Interstitial ordering on the simple cubic lattice, with V₁, V₂, V₃ and W

The infinite simple cubic lattice consists of the integer points (x, y, z), with metric R² = x² + y² + z². Each site has an occupation n = 0 or 1, and H = Σ V nᵢnⱼ + Σ W nᵢnⱼnₖ, counting each pair once, with couplings labelled by symmetry class. The particles model guest atoms in the large cages of a perovskite framework, ignoring any lower symmetry of the host. W acts on every image of the right triangle (0,0,0), (1,1,0), (0,0,1) (24 per site).

class | R² | example | pairs per site
1 | 1 | (0,0,0) to (1,0,0) | 3
2 | 2 | (0,0,0) to (1,1,0) | 6
3 | 3 | (0,0,0) to (1,1,1) | 4

Bound the least energy per site E₀ at each filling θ from 0 to 1, for (V₁, V₂, V₃, W) = (12, 2, 5, 2), (8, 4, 3, −1) and (5, 5, 1, 1).

With spatial averages θ = ⟨n⟩, P = ⟨nᵢnⱼ⟩ and T = ⟨nᵢnⱼnₖ⟩, the energy per site is E = 3V₁P₁ + 6V₂P₂ + 4V₃P₃ + 24WT. An inequality that holds in every state of a small cluster can be averaged over all the cluster's symmetry images. That makes it a linear constraint on these moments in any configuration, periodic or not. Below, a, b, c, … are the values on a cluster's sites, in order, and brackets give the classes of their pairs. Coexisting domains of two structures attain the chord between their points (θ, E). Kanamori's method proves a chord to be E₀ by writing E minus the chord as a sum of nonnegative terms.

For (12, 2, 5, 2), E = 36P₁ + 12P₂ + 20P₃ + 48T. A search of periodic cells suggests these structures, with moments (θ, P₁, P₂, P₃, T):
I: the empty lattice; (0, 0, 0, 0, 0); E = 0
II: particles only at (0,0,0), with periods (2,0,0), (0,2,0), (0,0,2) (8-site cell); (1/8, 0, 0, 0, 0); E = 0
III: particles only where 2x + 2y + z ≡ 0 mod 4 (4-site cell); (1/4, 0, 1/12, 0, 0); E = 1
IV: particles only at (0,0,0), (1,1,0), (1,0,1), with periods (2,0,0), (0,2,0), (0,0,2) (8-site cell); (3/8, 0, 1/4, 0, 0); E = 3
V: particles only where x + y + z ≡ 0 mod 2 (2-site cell); (1/2, 0, 1/2, 0, 0); E = 6
VI: vacancies only at (0,0,0), (1,1,0), (1,0,1), with periods (2,0,0), (0,2,0), (0,0,2) (8-site cell); (5/8, 1/4, 1/2, 1/4, 1/8); E = 26
VII: vacancies only where 2x + 2y + z ≡ 0 mod 4 (4-site cell); (3/4, 1/2, 7/12, 1/2, 1/3); E = 51
VIII: vacancies only at (0,0,0), with periods (2,0,0), (0,2,0), (0,0,2) (8-site cell); (7/8, 3/4, 3/4, 3/4, 5/8); E = 81
IX: the full lattice; (1, 1, 1, 1, 1); E = 116

Chord I–II is exact, as E = 36P₁ + 12P₂ + 20P₃ + 48T ≥ 0.
On the cube a (0,0,0), b (1,0,0), c (0,1,0), d (1,1,0), e (0,0,1), f (1,0,1), g (0,1,1), k (1,1,1) [ab, ac, ae, bd, bf, cd, cg, dk, ef, eg, fk, gk in class 1; ad, af, ag, bc, be, bk, ce, ck, df, dg, ek, fg in 2; ak, bg, cf, de in 3], the integer N = a+b+c+d+e+f+g+k has ⟨N⟩ = 8θ and ⟨N²⟩ = 8θ + 24P₁ + 24P₂ + 8P₃, so (N−1)(N−2) ≥ 0 gives L₁ = 1 − 8θ + 12P₁ + 12P₂ + 4P₃ ≥ 0.
Chord II–III is exact, as E − (8θ − 1) = L₁ + 24P₁ + 16P₃ + 48T ≥ 0.
On the sites of L₁, N = a+b+c+d+e+f+g+k has ⟨N⟩ = 8θ and ⟨N²⟩ = 8θ + 24P₁ + 24P₂ + 8P₃, so (N−2)(N−3) ≥ 0 gives L₂ = 3 − 16θ + 12P₁ + 12P₂ + 4P₃ ≥ 0.
Chord III–IV is exact, as E − (16θ − 3) = L₂ + 24P₁ + 16P₃ + 48T ≥ 0.
On the rectangle a (0,0,0), b (1,1,0), c (0,0,1), d (1,1,1) [ac, bd in 1; ab, cd in 2; ad, bc in 3], N = a+b+c+d has ⟨N⟩ = 4θ and ⟨N²⟩ = 4θ + 4P₁ + 4P₂ + 4P₃, so (N−1)(N−2) ≥ 0 gives L₃ = 1 − 4θ + 2P₁ + 2P₂ + 2P₃ ≥ 0.
Chord IV–V is exact, as E − (24θ − 6) = 6L₃ + 24P₁ + 8P₃ + 48T ≥ 0.
On (0,0,0), (1,1,1) [in class 3], L₄ = ⟨(1−a)(1−b)⟩ = 1 − 2θ + P₃ ≥ 0.
On the sites of L₃, N = a+b+c+d has ⟨N⟩ = 4θ and ⟨N²⟩ = 4θ + 4P₁ + 4P₂ + 4P₃, so (N−2)(N−3) ≥ 0 gives L₅ = 3 − 8θ + 2P₁ + 2P₂ + 2P₃ ≥ 0.
On the tetrahedron a (0,0,0), b (1,0,0), c (1,1,0), d (0,0,1) [ab in 1; cd in 3; acd, bcd in T], L₆ = ⟨abcd + (1−a)(1−b)(1−d) + d(1−a)(1−b)(1−c)⟩ = 1 − 2θ + P₁ − P₃ + 2T ≥ 0.
Chord V–VI is exact, as E − (160θ − 74) = 32L₄ + 6L₅ + 24L₆ ≥ 0.
On (0,0,0), (1,0,0) [in class 1], L₇ = ⟨(1−a)(1−b)⟩ = 1 − 2θ + P₁ ≥ 0.
On (0,0,0), (1,1,0), (0,0,1) [ac in 1; ab in 2; abc in T], L₈ = ⟨a(1−b)(1−c)⟩ = θ − P₁ − P₂ + T ≥ 0.
On the sites of L₁, N = a+b+c+d+e+f+g+k has ⟨N⟩ = 8θ and ⟨N²⟩ = 8θ + 24P₁ + 24P₂ + 8P₃, so (N−5)(N−6) ≥ 0 gives L₉ = 15 − 40θ + 12P₁ + 12P₂ + 4P₃ ≥ 0.
Chord VI–VII is exact, as E − (200θ − 99) = 24L₇ + 48L₈ + 5L₉ ≥ 0.
On the sites of L₁, N = a+b+c+d+e+f+g+k has ⟨N⟩ = 8θ and ⟨N²⟩ = 8θ + 24P₁ + 24P₂ + 8P₃, so (N−6)(N−7) ≥ 0 gives L₁₀ = 21 − 48θ + 12P₁ + 12P₂ + 4P₃ ≥ 0.
Chord VII–VIII is exact, as E − (240θ − 129) = 24L₇ + 48L₈ + 5L₁₀ ≥ 0.
On (0,0,0), (1,1,0) [in class 2], L₁₁ = ⟨(1−a)(1−b)⟩ = 1 − 2θ + P₂ ≥ 0.
Chord VIII–IX is exact, as E − (280θ − 164) = 20L₄ + 84L₇ + 48L₈ + 60L₁₁ ≥ 0.

So at chemical potential μ the ground state has θ = 1/8 for 0 < μ < 8, θ = 1/4 for 8 < μ < 16, θ = 3/8 for 16 < μ < 24, θ = 1/2 for 24 < μ < 160, θ = 5/8 for 160 < μ < 200, θ = 3/4 for 200 < μ < 240 and θ = 7/8 for 240 < μ < 280. A linear program at fixed θ also bounds E₀, starting from the range that the one-site moment leaves each term alone (Fréchet's inequalities). The table gives its bound at the θ of II, III, IV, V, VI, VII and VIII as larger clusters are admitted, and the worst gap there, relative to the 17 by which V beats a random arrangement with the same θ, which has E = 23.

θ | 1/8 | 1/4 | 3/8 | 1/2 | 5/8 | 3/4 | 7/8 | gap
each term alone (Fréchet) | 0 | 0 | 0 | 0 | 17 | 46 | 81 | 53%
plus L on ≤ 3 sites | 0 | 0 | 0 | 0 | 17 | 46 | 81 | 53%
plus L on ≤ 4 sites | 0 | 0 | 3 | 6 | 26 | 46 | 81 | 29%
plus L on ≤ 8 sites | 0 | 1 | 3 | 6 | 26 | 51 | 81 | 0

For (8, 4, 3, −1), E = 24P₁ + 24P₂ + 12P₃ − 24T. The candidates are:
I: θ = 0, E = 0
II: θ = 1/8, E = 0
III: θ = 1/4, E = 2
X: particles only where y + z ≡ 0 mod 2 (2-site cell); (1/2, 1/6, 1/6, 1/2, 1/6); E = 10
XI: vacancies only at (0,0,0), with periods (1,1,1), (1,−1,1), (−1,1,1) (4-site cell); (3/4, 1/2, 1/2, 3/4, 1/2); E = 21
IX: θ = 1, E = 36

On (0,0,0), (1,1,0), (0,0,1) [ac in class 1; abc in T], L₁₂ = ⟨ac(1−b)⟩ = P₁ − T ≥ 0.
Chord I–II is exact, as E = 24L₁₂ + 24P₂ + 12P₃ ≥ 0.
On the cube a (0,0,0), b (1,0,0), c (0,1,0), d (1,1,0), e (0,0,1), f (1,0,1), g (0,1,1), k (1,1,1), add these lines, whose means follow the arrows:
  −4(a + b + c + d + e + f + g + k) → −32θ
  4(ab + ac + ae + bd + bf + cd + cg + dk + ef + eg + fk + gk) → 48P₁
  4(ad + af + ag + bc + be + bk + ce + ck + df + dg + ek + fg) → 48P₂
  4(ak + bg + cf + de) → 16P₃
  −3(abg + abk + acf + ack + ade + adk + aek + afk + agk + bcf + bcg + bde + bdg + beg + bfg + bgk + cde + cdf + cef + cfg + cfk + def + deg + dek) → −72T
Over 2⁸ states the least sum is −4, so L₁₃ = 1 − 8θ + 12P₁ + 12P₂ + 4P₃ − 18T ≥ 0.
Chord II–III is exact, as E − (16θ − 2) = 2L₁₃ + 4P₃ + 12T ≥ 0.
On the sites of L₁₃, add:
  −4(a + b + c + d + e + f + g + k) → −32θ
  2(ab + ac + ae + bd + bf + cd + cg + dk + ef + eg + fk + gk) → 24P₁
  2(ad + af + ag + bc + be + bk + ce + ck + df + dg + ek + fg) → 24P₂
  3(ak + bg + cf + de) → 12P₃
  −(abg + abk + acf + ack + ade + adk + aek + afk + agk + bcf + bcg + bde + bdg + beg + bfg + bgk + cde + cdf + cef + cfg + cfk + def + deg + dek) → −24T
Over 2⁸ states the least sum is −6, so L₁₄ = 3 − 16θ + 12P₁ + 12P₂ + 6P₃ − 12T ≥ 0.
Chord III–X is exact, as E − (32θ − 6) = 2L₁₄ ≥ 0.
On a (0,0,0), b (1,0,0), c (0,1,0), d (1,1,0), e (0,0,1), add:
  −2(a + b + c) − 3(d + e) → −12θ
  2(ae + bd + cd) + ab + ac → 8P₁
  2(ad + be + ce) + bc → 7P₂
  4de → 4P₃
  −3(ade + bde + cde) → −9T
Over 2⁵ states the least sum is −3, so L₁₅ = 3 − 12θ + 8P₁ + 7P₂ + 4P₃ − 9T ≥ 0.
On a (0,0,0), b (1,0,0), c (0,1,0), d (0,0,1), e (1,1,1), add:
  −2(a + b + c + d) − 3e → −11θ
  ab + ac + ad → 3P₁
  2(be + ce + de) + bc + bd + cd → 9P₂
  3ae → 3P₃
  −2(abe + ace + ade) → −6T
Over 2⁵ states the least sum is −3, so L₁₆ = 3 − 11θ + 3P₁ + 9P₂ + 3P₃ − 6T ≥ 0.
On the sites of L₁₅, add:
  −2(a + b + c + d + e) → −10θ
  ab + ac + ae + bd + cd → 5P₁
  ad + bc + be + ce → 4P₂
  2de → 2P₃
  −(ade + bde + cde) → −3T
Over 2⁵ states the least sum is −3, so L₁₇ = 3 − 10θ + 5P₁ + 4P₂ + 2P₃ − 3T ≥ 0.
Chord X–XI is exact, as E − (44θ − 12) = (12/7)L₁₅ + (4/7)L₁₆ + (12/7)L₁₇ ≥ 0.
On (0,0,0), (1,1,0), (0,0,1) [ac in 1; ab in 2; bc in 3; abc in T], L₁₈ = ⟨(1−a)(1−b)(1−c)⟩ = 1 − 3θ + P₁ + P₂ + P₃ − T ≥ 0.
Chord XI–IX is exact, as E − (60θ − 24) = 12L₁₁ + 12L₁₂ + 12L₁₈ ≥ 0.
So θ = 1/8 for 0 < μ < 16, θ = 1/4 for 16 < μ < 32, θ = 1/2 for 32 < μ < 44 and θ = 3/4 for 44 < μ < 60.

For (5, 5, 1, 1), E = 15P₁ + 30P₂ + 4P₃ + 24T. The candidates are:
I: θ = 0, E = 0
II: θ = 1/8, E = 0
XII: particles only at (0,0,0), with periods (1,1,1), (1,−1,1), (−1,1,1) (4-site cell); (1/4, 0, 0, 1/4, 0); E = 1
XIII: particles only at (0,0,0), (1,0,0), (0,0,1), with periods (2,0,0), (0,2,0), (0,0,2) (8-site cell); (3/8, 1/6, 1/12, 0, 0); E = 5
XIV: particles only where z ≡ 0 mod 2 (2-site cell); (1/2, 1/3, 1/6, 0, 0); E = 10
XV: vacancies only at (0,0,0), (0,1,0), (0,0,1), with periods (2,0,0), (0,2,0), (0,0,2) (8-site cell); (5/8, 5/12, 1/3, 1/4, 1/8); E = 81/4
XVI: vacancies only at (0,0,0), with periods (1,0,0), (0,2,0), (0,0,2) (4-site cell); (3/4, 7/12, 1/2, 1/2, 1/3); E = 135/4
VIII: θ = 7/8, E = 207/4
IX: θ = 1, E = 73

Chord I–II is exact, as E = 15P₁ + 30P₂ + 4P₃ + 24T ≥ 0.
Chord II–XII is exact, as E − (8θ − 1) = L₁ + 3P₁ + 18P₂ + 24T ≥ 0.
On the regular tetrahedron a (0,0,0), b (1,1,0), c (1,0,1), d (0,1,1) [all pairs in class 2], N = a+b+c+d has ⟨N⟩ = 4θ and ⟨N²⟩ = 4θ + 12P₂, so (N−1)(N−2) ≥ 0 gives L₁₉ = 1 − 4θ + 6P₂ ≥ 0.
On the sites of L₁₃, add:
  −3(a + b + c + d + e + f + g + k) → −24θ
  ab + ac + ae + bd + bf + cd + cg + dk + ef + eg + fk + gk → 12P₁
  ad + af + ag + bc + be + bk + ce + ck + df + dg + ek + fg → 12P₂
  abg + abk + acf + ack + ade + adk + aek + afk + agk + bcf + bcg + bde + bdg + beg + bfg + bgk + cde + cdf + cef + cfg + cfk + def + deg + dek → 24T
Over 2⁸ states the least sum is −6, so L₂₀ = 1 − 4θ + 2P₁ + 2P₂ + 4T ≥ 0.
Chord XII–XIII is exact, as E − (32θ − 7) = L₂ + (5/2)L₁₉ + (3/2)L₂₀ + 18T ≥ 0.
Chord XIII–XIV is exact, as E − (40θ − 10) = (3/2)L₃ + (5/2)L₁₉ + 6L₂₀ + P₃ ≥ 0.
On the sites of L₁₉, N = a+b+c+d has ⟨N⟩ = 4θ and ⟨N²⟩ = 4θ + 12P₂, so (N−2)(N−3) ≥ 0 gives L₂₁ = 3 − 8θ + 6P₂ ≥ 0.
On the rectangle a (0,0,0), b (1,1,0), c (0,0,1), d (1,1,1), add:
  a + b + c + d → 4θ
  −2(ac + bd) → −4P₁
  −2(ab + cd) → −4P₂
  −2(ad + bc) → −4P₃
  3(abc + abd + acd + bcd) → 12T
Over 2⁴ states the least sum is 0, so L₂₂ = θ − P₁ − P₂ − P₃ + 3T ≥ 0.
On the octahedron a (0,0,0), b (0,1,0), c (1,1,0), d (0,0,1), e (1,0,1), f (1,1,1) [ab, ad, bc, cf, de, ef in 1; ac, ae, bd, bf, ce, df in 2; af, be, cd in 3], N = a+b+c+d+e+f has ⟨N⟩ = 6θ and ⟨N²⟩ = 6θ + 12P₁ + 12P₂ + 6P₃, so (N−3)(N−4) ≥ 0 gives L₂₃ = 2 − 6θ + 2P₁ + 2P₂ + P₃ ≥ 0.
Chord XIV–XV is exact, as E − (82θ − 31) = (1/2)L₄ + (5/2)L₂₁ + 8L₂₂ + (23/2)L₂₃ ≥ 0.
On the sites of L₁₃, add:
  −2(a + b + c + d + e + f + g + k) → −16θ
  −3(ak + bg + cf + de) → −12P₃
  abg + abk + acf + ack + ade + adk + aek + afk + agk + bcf + bcg + bde + bdg + beg + bfg + bgk + cde + cdf + cef + cfg + cfk + def + deg + dek → 24T
Over 2⁸ states the least sum is −10, so L₂₄ = 5 − 8θ − 6P₃ + 12T ≥ 0.
Chord XV–XVI is exact, as E − (108θ − 189/4) = 11L₄ + (5/4)L₉ + (5/2)L₂₁ + 2L₂₄ ≥ 0.
On (0,0,0), (1,1,0), (0,0,1) [ac in 1; bc in 3; abc in T], L₂₅ = ⟨c(1−a)(1−b)⟩ = θ − P₁ − P₃ + T ≥ 0.
Chord XVI–VIII is exact, as E − (144θ − 297/4) = 15L₈ + (13/4)L₁₀ + 6L₁₁ + 9L₂₅ ≥ 0.
Chord VIII–IX is exact, as E − (170θ − 97) = 4L₄ + 39L₇ + 24L₈ + 54L₁₁ ≥ 0.
So θ = 1/8 for 0 < μ < 8, θ = 1/4 for 8 < μ < 32, θ = 3/8 for 32 < μ < 40, θ = 1/2 for 40 < μ < 82, θ = 5/8 for 82 < μ < 108, θ = 3/4 for 108 < μ < 144 and θ = 7/8 for 144 < μ < 170.

The searches whose results were kept took 3 s.